Freezing one spin at a time: a lower bound for tropone in the Hubbard model

The molecule is C₇H₆O, with the SMILES O=C1C=CC=CC=C1. Its eight heavy atoms, numbered in that order, have one π orbital each, and the eight bonds are 1–2–…–8 and 2–8. The Hamiltonian is H = −t Σ hᵢⱼ + Σ εᵢnᵢ + U Σ nᵢ↑nᵢ↓, where hᵢⱼ = Σσ (c†ᵢσ cⱼσ + h.c.) hops along a bond. Here t = 1 and U = 1, so energies are in units of t. The site energy εᵢ is −1 on oxygen 1, and 0 elsewhere.

We bound E₀, the lowest energy of this finite lattice model with eight π electrons, from below using only 8×8 matrices.

Bounds are rounded outwards (lower ones down, upper ones up), unless marked “about”. Gaps and percentages come from the printed numbers.

The Hückel levels are −2.1987, −1.6180, −1.2470, −0.7135, 0.4450, 0.6180, 1.8019 and 1.9122, so eight free electrons close a shell below a gap of 1.1585. Minimizing the one-body part and the interaction separately gives about −11.55. From above, the best determinant found gives −9.4198 and a Lanczos vector of spin 0 over 4900 determinants gives E₀ ≤ −9.5406, a correlation energy of 0.1208.

Every multiplet has a state with four electrons of each spin. Write H = H↑ + H↓, where H↑ has the up spins' one-body terms and half of the interaction. The down electrons don't move in H↑ (a Falicov–Kimball model), so its minimum is found by freezing them on four atoms, raising those by 0.5, and filling the lowest four levels. H↓ has the same minimum. There are 70 patterns, in 38 symmetry classes, and all were bounded in interval arithmetic in <0.01 s. These are the lowest eight and the highest two. A bond is cut if just one of its ends holds a frozen electron.

frozen on | equivalent patterns | bonds cut | moving electrons there | energy ≥
{2, 3, 5, 7} | 2 | 7 | 1.44 | −4.9745
{2, 4, 5, 7} | 2 | 7 | 1.46 | −4.9733
{2, 4, 5, 6} | 2 | 5 | 1.56 | −4.9472
{2, 3, 4, 7} | 2 | 5 | 1.56 | −4.9462
{2, 3, 6, 7} | 2 | 5 | 1.55 | −4.9461
{2, 3, 5, 8} | 2 | 5 | 1.56 | −4.9406
{2, 3, 4, 5} | 2 | 3 | 1.58 | −4.9390
{2, 3, 5, 6} | 2 | 5 | 1.57 | −4.9387
{1, 3, 4, 6} | 2 | 5 | 2.02 | −4.7141
{1, 3, 4, 8} | 2 | 5 | 2.02 | −4.7133

With {2, 3, 5, 7} frozen, the filled levels are −1.950, −1.431, −1.022 and −0.572, and the next is 0.673. No pattern cuts more than its seven bonds. Before rounding, the filled levels add up to the table's first energy, so E₀ ≥ 2×(−4.9745) = −9.9490. That closes 80% of the distance from −11.55 to the upper bound and leaves 338% of the correlation energy.

Nothing yet makes the frozen and the moving electrons share one density, as the two spins do at Sᶻ = 0 in any multiplet. Adding Σ wᵢ(nᵢ↑ − nᵢ↓) to H↑ and subtracting it from H↓ leaves H unchanged, and keeps the halves mirror images. A moving electron now pays wᵢ and a frozen one −wᵢ. The table gives mean densities per spin and atom for the pattern above, each rounded on its own, and tuned values of w, with w₁ = 0.

equivalent atoms | frozen | moving | trial state | w
1 | 0 | 0.89 | 0.80 | 0
2 | 1 | 0.36 | 0.43 | −0.2
3, 8 | 1/2 | 0.47 | 0.47 | −0.21
4, 7 | 1/2 | 0.45 | 0.46 | −0.21
5, 6 | 1/2 | 0.46 | 0.46 | −0.21

lowest patterns now | bonds cut | filled levels' sum ≥ | Σw over the pattern | energy ≥
{2, 3, 5, 7} | 7 | −5.6257 | −0.83 | −4.7957
{1, 2, 4, 6} | 6 | −5.4146 | −0.62 | −4.7946
{1, 2, 3, 5} | 4 | −5.4134 | −0.62 | −4.7934
{2, 4, 5, 7} | 7 | −5.6230 | −0.83 | −4.7930
{1, 2, 4, 7} | 6 | −5.4114 | −0.62 | −4.7914
{1, 3, 5, 7} | 7 | −5.4214 | −0.63 | −4.7914

So E₀ ≥ 2×(−4.7957) = −9.5914, and the gap shrinks by 88%, to 42% of the correlation energy. For other U and electron numbers N the same steps give:

U | N | a lowest pattern at w = 0 | bonds cut | E₀ ≥ | with tuned w | E₀ ≤ (determinant)
−4 | 8 | {1, 3, 5, 7} | 7 | −22.872 | −22.663 | −21.295
0.5 | 8 | {2, 4, 5, 7} | 7 | −10.714 | −10.526 | −10.481
2 | 8 | {2, 3, 5, 7} | 7 | −8.664 | −8.044 | −7.323
4 | 8 | {2, 3, 5, 7} | 7 | −6.872 | −6.076 | −4.432
8 | 8 | {2, 3, 5, 7} | 7 | −5.033 | −4.124 | −2.741
16 | 8 | {2, 3, 5, 7} | 7 | −3.666 | −2.698 | −1.874
1 | 6 | {3, 5, 8} | 6 | −9.286 | −9.159 | −8.986
1 | 10 | {2, 4, 5, 6, 7} | 5 | −8.075 | −7.680 | −7.417